Local energies of the spin-(3/2, ½, ½) XXZ period-three chain

Each cell n ∈ ℤ has spins aₙ, bₙ and cₙ of lengths 3/2, ½ and ½ (ħ = 1), and

H = Σₙ [aˣₙbˣₙ + aʸₙbʸₙ − 0.5 aᶻₙbᶻₙ + 2 (bˣₙcˣₙ + bʸₙcʸₙ) − bᶻₙcᶻₙ + 1.5 (cˣₙaˣₙ₊₁ + cʸₙaʸₙ₊₁) − 0.75 cᶻₙaᶻₙ₊₁].

Bound the ground-state energy per cell, e, by Barta's inequality with Jastrow functions.

Bounds are rounded outwards (lower ones down, upper ones and ⟨H⟩ up). Gaps come from the printed bounds.

Turning a₁, c₁, b₂, a₃, c₃, b₄, … by π about z leaves no positive off-diagonal element. The ground state is then nonnegative, so for any ψ > 0, e is an average of the local energy Hψ/ψ per cell over configurations, and at least its minimum. For spins of length s and z component m, put ψ = φ Π √binomial(2s, s + m). A step from m to m ± 1 then contributes s ∓ m in place of a square root. A pattern lists the sites in the order a₁, b₁, c₁, a₂, … and repeats. Single and double arrows are m = ±½ and ±3/2.

For φ = 1 the local energy is −1.1875 on ⇑↑↑, −2.8125 on ⇑↑↓, −2.4375 on ⇑↓↑, −3.0625 on ⇑↓↓ and −3.5625 on ⇑↓↑⇓↑↓, and a search of all patterns finds nothing lower than −3.5625.

For φ = Πₙ u^((aᶻₙ)²), lowering aᶻₙ and raising bᶻₙ multiplies φ by u^(−2aᶻₙ + 1); lowering bᶻₙ and raising cᶻₙ, by 1; lowering cᶻₙ and raising aᶻₙ₊₁, by u^(2aᶻₙ₊₁ + 1) (with the values before the move).

pattern | local energy | at u = 7/6
⇑↑↑ | −1.1875 | −1.1875
⇑↑↓ | −0.5625 − 2.25u⁻² | −2.2156
⇑↓↑ | −0.9375 − 1.5u⁻² | −2.0395
⇑↓↓ | 0.6875 − 3.75u⁻² | −2.0676
↑↑↓ | −2.1875 − 0.5u² | −2.8681
↑↓↑ | −1.8125 − 0.75u² | −2.8333
⇑↓↑⇓↑↓ | 0.1875 − 3.75u⁻² | −2.5676
↑↓↑↓↑↓ | −2.9375 | −2.9375

Each piece of the local energy depends on at most two consecutive spins, so a configuration is a path through overlapping words, and the lowest is a cycle. The table shows a few, including the lowest from a search of them all, the pattern ↑↓↑↓↑↓, so e ≥ −2.9375.

A matrix-product state of bond dimension 32 gives e ≤ −2.504. Each row below optimizes one factor for every product of z components of its type and of even degree. Distances count places in the order above. The factors printed above were simplified, so a row of the same type can do better. A gap is the distance to −2.504 as a fraction of |e| ≈ 2.504.

products | factors | e ≥ | gap | some lowest patterns | ⟨H⟩ in ψ | time
one site | 1 | −2.9375 | 17% | ⇑↓↑⇓↑↓, ↑↓↑↓↑↓ | −2.358 | 0.01 s
pairs, distance ≤ 1 | 4 | −2.629 | 5.0% | ↓↓↑, ⇓↑↑, ↑↓↑↓↑↓ | −2.396 | 0.02 s
pairs, distance ≤ 2 | 7 | −2.603 | 4.0% | ↑↓↑↓↑↓, ⇑↓↓↑↑↓↓↑↑↓↓↓, ↑↑↓↓↑↑↓↓↑↑↓↓ | −2.458 | 0.04 s
pairs, distance ≤ 3 | 10 | −2.561 | 2.3% | ⇑↑↓⇓↓↑, ↑↑↑↓↓↓, ↑↑↓↓↑↓ | −2.465 | 0.08 s
pairs, distance ≤ 4 | 13 | −2.557 | 2.1% | ⇑↑↓⇓↑↓, ⇑↑↓⇓↓↑, ⇑↓↑⇓↑↓ | not computed | 0.5 s
degree ≤ 4, distance ≤ 1 | 6 | −2.629 | 5.0% | ↓↓↑, ⇓↑↑, ↑↑↓↓↑↓ | −2.421 | 0.06 s
degree ≤ 4, distance ≤ 2 | 14 | −2.600 | 3.8% | ⇑↑↑⇓↓↓, ⇑↓↓⇓↑↑, ↑↑↓↓↑↓ | −2.460 | 0.2 s

So local energies and that state give −2.557 ≤ e ≤ −2.504. The lower bound comes from the optimized factors of the row “pairs, distance ≤ 4”, by a separate certificate that is not printed. For comparison, locally translation-invariant density matrices on seven spins give e ≥ −2.528 (3 s), a gap of 0.024, which is 2.2 times narrower than the 0.053 of local energies. Altogether, with those density matrices, −2.528 ≤ e ≤ −2.504.